Order of two Bloch levels at k = (1, 0, 0) in a base-centred orthorhombic lattice with space group Cmce

A particle in the infinite continuum has H = −∇² + V, with

V = C₁ − 0.6 C₂
C₁ = cos x cos y cos z
C₂ = sin 2y sin z

The coordinates are the phases bᵢ·r of the conventional cell's reciprocal basis, so ∇² = ∂x² + 1.5∂y² + 2∂z², with energies in units of ħ²b₁²/2m. Reciprocal vectors G = (h, j, l) have integer entries with h + j even, and |G|² = h² + 1.5j² + 2l².

At Bloch vector k = (1, 0, 0), sector A is odd under (x, y, z) → (x + π, −y, z + π), (−x, y, z) and (x + π, y, −z + π). Sector B is even under (−x, y, z), and odd under (x + π, −y, z + π) and (−x + π, y, −z + π). Bound their lowest levels, E_A and E_B, and Δ = E_B − E_A.

Bounds are rounded outwards (lower ones down, upper ones up). Percentages and bounds on Δ come from the printed numbers.

Term by term V ≥ −(1×1 + 0.6×1) = −1.6, and subdividing the cell proves V ≥ v = −1.02.

Sector A has symmetrized waves of kinetic energy 1, 7, 7.5, …, of which eight are needed.

function | kinetic energy t | mean square
f₁ = sin x | 1 | 1/2
f₂ = sin 2x cos y cos z | 7.5 | 1/8
f₃ = sin x sin 2y sin z | 9 | 1/8
f₄ = sin x cos 2z | 9 | 1/4
f₅ = sin 2x sin y sin 2z | 13.5 | 1/8
f₆ = sin x cos 4y | 25 | 1/4
f₇ = sin 2x sin 3y sin 2z | 25.5 | 1/8
f₈ = sin x cos 4y cos 2z | 33 | 1/8

C₁f₁ = (1/2) f₂
C₂f₁ = f₃
Vf₁ = 0.5 f₂ − 0.6 f₃
C₁f₃ = (1/8) f₅ + (1/8) f₇
C₂f₃ = (1/4) f₁ − (1/4) f₄ − (1/4) f₆ + (1/4) f₈
Vf₃ = −0.15 f₁ + 0.15 f₄ + 0.125 f₅ + 0.15 f₆ + 0.125 f₇ − 0.15 f₈

So f₁ has energy θ = 1, and squared couplings (after normalization) w₂ = 0.5²/4 = 0.0625 and w₃ = 0.6²/4 = 0.09. Orthogonal to f₁ and f₃, H ≥ t + v ≥ 7 − 1.02 = 5.98. So E = 0.9774 is a lower bound if the Schur complement of H − E on f₁ and f₃ is nonnegative. Each other function lowers that by at most the product of its couplings over t + v − E, which leaves 1/2 × [[a, b], [b, c]], with
a = 0.0226 − 0.0625/5.5026 ≥ 0.01124
c = 2.00565 − 0.01125/7.0026 − (1/256)/11.5026 − 0.01125/23.0026 − (1/256)/23.5026 − 0.005625/31.0026 ≥ 2.00286
b = −0.15
As a > 0 and ac ≥ b², E_A ≥ 0.9774. From above, f₁ + u f₃ has energy (1 − 0.3 u + 2.25 u²)/(1 + 0.25 u²), and u = 0.075 gives E_A ≤ 0.9888.

Sector B starts at t = 1, 3.5, 7, …, of which nine are needed.

function | t | mean square
g₁ = cos x | 1 | 1/2
g₂ = cos y cos z | 3.5 | 1/4
g₃ = cos x cos 2y | 7 | 1/4
g₄ = cos 2x cos y cos z | 7.5 | 1/8
g₅ = cos x sin 2y sin z | 9 | 1/8
g₆ = cos x cos 2z | 9 | 1/4
g₇ = sin y sin 2z | 9.5 | 1/4
g₈ = cos x cos 2y cos 2z | 15 | 1/8
g₉ = sin 3y sin 2z | 21.5 | 1/4

C₁g₁ = (1/2) g₂ + (1/2) g₄
C₂g₁ = g₅
Vg₁ = 0.5 g₂ + 0.5 g₄ − 0.6 g₅
C₁g₂ = (1/4) g₁ + (1/4) g₃ + (1/4) g₆ + (1/4) g₈
C₂g₂ = (1/4) g₇ + (1/4) g₉
Vg₂ = 0.25 g₁ + 0.25 g₃ + 0.25 g₆ − 0.15 g₇ + 0.25 g₈ − 0.15 g₉

Here θ = 1, and w₂ = 0.5²/2 = 0.125, w₄ = 0.5²/4 = 0.0625 and w₅ = 0.6²/4 = 0.09. Keeping g₁ and g₂, with E = 0.926 below 7 − 1.02:
a = 0.074 − 0.0625/5.554 − 0.09/7.054 ≥ 0.0499
c = 1.287 − 0.03125/5.054 − 0.03125/7.054 − 0.01125/7.554 − 0.015625/13.054 − 0.01125/19.554 ≥ 1.2731
b = 0.25
As a > 0 and ac ≥ b², E_B ≥ 0.926. From above, g₁ + u g₂ has energy (1 + 0.5 u + 1.75 u²)/(1 + 0.5 u²), and u = −0.2 gives E_B ≤ 0.951.

So far −0.0628 ≤ Δ ≤ −0.0264, which already puts B lower. Now let P project on a sector's n functions of least kinetic energy, listed above or not. Ritz's upper bound ignores the rest. Schur's lower bound keeps the couplings to them, but lowers V to −1.02 among them. Aronszajn's lowers W = V + 1.02 ≥ 0 to WP(PWP)⁻¹PW, and also bounds the second level, which Temple's inequality needs.

sector | n | Ritz (upper) | Schur | Aronszajn | Temple | (upper − best lower)/splitting | time
A | 1 | 1.000 | 0.975 | 0.976 | 0.969 | 49% | 4 ms
A | 3 | 0.991 | 0.977 | 0.977 | 0.975 | 29% | 3 ms
A | 7 | 0.979167 | 0.979148 | 0.979148 | 0.979109 | 0.039% | 3 ms
A | 18 | 0.9791551 | 0.9791494 | 0.9791494 | 0.9791314 | 0.012% | 4 ms
A | 40 | 0.97914965 | 0.97914964 | 0.97914964 | 0.97914964 | 2.0×10⁻⁵% | 5 ms
B | 1 | 1.000 | 0.897 | 0.906 | 0.833 | 191% | 3 ms
B | 3 | 0.951 | 0.926 | 0.927 | 0.891 | 49% | 3 ms
B | 7 | 0.93027 | 0.93003 | 0.93004 | 0.92920 | 0.47% | 4 ms
B | 17 | 0.930101 | 0.930053 | 0.930053 | 0.929728 | 0.098% | 5 ms
B | 39 | 0.93005528 | 0.93005526 | 0.93005526 | 0.93005508 | 4.1×10⁻⁵% | 7 ms

Hence −0.04909439 ≤ Δ ≤ −0.04909436, and B is lower. Among all the levels at this k (uncertified), E_A is band 2 and E_B is band 1.

First-order perturbation theory gives Δ = 0, missing the splitting. Second order gives 1 − 0.0625/6.5 − 0.09/8 ≈ 0.9791346 for A, which is provably too low, by about 0.031% of |Δ|. For B it gives 1 − 0.125/2.5 − 0.0625/6.5 − 0.09/8 ≈ 0.9291346, which is provably too low, by about 1.9% of |Δ|.

Against E_B ≈ 0.9300553, at n = 7 the Ritz value, 0.9302604, is 0.0002051 too high and the Schur bound, 0.9300356, is 0.0000197 too low. The omitted part of the state has mean kinetic energy 13 and mean potential −0.01 (uncertified), where the bound assumes −1.02. Giving every omitted function the least of their kinetic energies, 9.5, makes the Schur bound 0.9298972, which multiplies its error by 8.0. Using the floor −1.6 instead makes the Schur bound 0.9300223, which multiplies its error by 1.7.